Delsarte–Yudin bounds for 44 particles on the sphere S² with the flat-topped repulsion exp(−(r/0.6)⁴)

N = 44 classical particles lie on the unit sphere in ℝ³, and r is the chord between two. The energy E sums exp(−(r/0.6)⁴) over all 946 pairs, and E₀ is its minimum. Particles may coincide.

Bounds are rounded outwards (lower ones down, upper ones up). Gaps and the slack on the trial come from the printed bounds.

Write exp(−(r/0.6)⁴) as f(t), with t = x·y = 1 − r²/2. The zonal polynomials of S² are P₁ = t, P₂ = (3t² − 1)/2, P₃ = (5t³ − 3t)/2, P₄ = (35t⁴ − 30t² + 3)/8, P₅ = (63t⁵ − 70t³ + 15t)/8, … By the addition theorem, each structure factor S_k = 1 + (1/22) Σ_pairs P_k(t) is a sum of squares. For h = Σ c_k P_k,
E = 968 c₀ − 22 h(1) + Σ_pairs (f − h) + 22 Σ_(k≥1) c_k S_k,
so E₀ ≥ 968 c₀ − 22 h(1) if h ≤ f and c₁, c₂, … ≥ 0. Numerically f = 0.0798 + 0.215 P₁ + 0.287 P₂ + 0.281 P₃ + 0.212 P₄ + 0.111 P₅ + 0.0154 P₆ − 0.0481 P₇ − 0.0714 P₈ − 0.0623 P₉ + … The negative P₇ term rules out h = f.

Linear programs find h, and interval arithmetic proves h ≤ f. The dual optimum (uncertified) gives a particle w partners at each contact point t, and its first negative S_k shows the least degree worth trying next. Up to degree 2 nothing beats h = 0 noticeably.
degree | t (w) with w ≥ 0.01 | f(t) | lower bound | next S_k ≤ −0.002 (k ≤ 30) | seconds
3 | −0.588 (21.4), 0.538 (21.6) | <10⁻¹², 0.001 | 0.6 | S₄ = −15 | 0.06
4 | −1 (4.8), −0.309 (21.9), 0.646 (16.3) | <10⁻¹², <10⁻¹², 0.021 | 7.5 | S₅ = −16 | 0.06
5 | −0.785 (11.7), −0.044 (18.7), 0.707 (12.3), 1 (0.31) | <10⁻¹², <10⁻¹², 0.071, 1 | 25.81 | S₆ = −10 | 0.05
7 | −0.957 (3.3), −0.609 (11.7), 0.028 (15.2), 0.664 (11.6), 1 (1.1) | <10⁻¹², <10⁻¹², <10⁻¹², 0.031, 1 | 32.95 | S₁₀ = −5.8 | 0.06
10 | −1 (2), −0.724 (7.2), −0.509 (6.2), 0.033 (14.8), 0.664 (11.6), 1 (1.1) | <10⁻¹², <10⁻¹², <10⁻¹², <10⁻¹², 0.031, 1 | 33.00 | S₁₁ = −3.9 | 0.06
14 | −0.997 (2.2), −0.66 (11.6), −0.119 (6.1), 0.068 (10.3), 0.662 (11.7), 1 (1.2) | <10⁻¹², <10⁻¹², <10⁻¹², 2×10⁻¹², 0.029, 1 | 33.08 | S₁₅ = −0.059 | 0.07
30 | −0.998 (2.2), …, −0.106 (6.2), 0.071 (9.9), 0.662 (11.7), 1 (1.2) | <10⁻¹², …, <10⁻¹², 3×10⁻¹², 0.029, 1 | 33.08 | – | 0.1

The best of 300 descents puts the particles on 21 sites, to within r = 0.02: 2 sites holding 3 and 19 sites holding 2. Between sites t runs from −0.997 to 0.721. Its S_k start 0.026, 0.024, 0.042, 0.012, 0.081, 0.091, 1.2, 11, 1.5. Its verified energy gives 33.08 ≤ E₀ ≤ 35.56. Relative to the upper bound, the gap is 98% at degree 3, 79% at 4, 27% at 5, 7.3% at 7, 7.2% at 10, 7.0% at 14 and 7.0% at 30.

A short certificate is exactly
h = 0.05669 + 0.1576 P₁ + 0.2191 P₂ + 0.2242 P₃ + 0.1786 P₄ + 0.1084 P₅ + 0.0455 P₆ + 0.0099 P₇,
with h ≤ f proved on 17 subintervals. It has h(1) = 0.99999 against f(1) = 1, so E₀ ≥ 32.87. Its slack on the trial is 2.69. From unrounded values, the S_k supply 37.5% of that, including S₁ (3.3%), S₂ (4.3%), S₃ (7.8%), S₅ (7.2%), S₆ (3.4%) and S₇ (9.7%). The table shares out the rest, assigning the trial's pairs to the nearest local minimum of f − h.
t | P₁, P₂, P₃, P₄, P₅, P₆, P₇ | f | h | pairs | share of slack
−0.955 | −0.955, 0.868, −0.745, 0.594, −0.425, 0.249, −0.078 | <10⁻¹² | −0.00007 | 60 | 0.4%
−0.609 | −0.609, 0.056, 0.349, −0.414, 0.175, 0.15, −0.319 | <10⁻¹² | −0.00008 | 248 | 1.8%
0.028 | 0.028, −0.499, −0.042, 0.372, 0.052, −0.307, −0.061 | <10⁻¹² | −0.00006 | 353 | 12.3%
0.664 | 0.664, 0.161, −0.264, −0.428, −0.3, −0.009, 0.246 | 0.03067 | 0.03055 | 260 | 48.0%
1 | 1, 1, 1, 1, 1, 1, 1 | 1.00000 | 0.99999 | 25 | under 0.1%

The same h gives E₀ ≥ 0.028345N² − 0.499995N for every N.
N | lower | trial's sites × occupancy | upper
42 | 29.00 | 1×3 + 19×2 + 1×1 | 31.35
43 | 30.91 | 3×3 + 17×2 | 33.72
44 | 32.87 | 2×3 + 19×2 | 35.56
45 | 34.89 | 4×3 + 16×2 + 1×1 | 38.21
46 | 36.97 | 4×3 + 17×2 | 40.28

Must particles come close? If all pairs have r ≥ r₀, h ≤ f is only needed there, and degree 30 gives E ≥ 33.32 for r₀ = 0.05, E ≥ 34.38 for r₀ = 0.1 and E ≥ 38.09 for r₀ = 0.2. The last exceeds the upper bound, so every ground state has a pair with r < 0.2.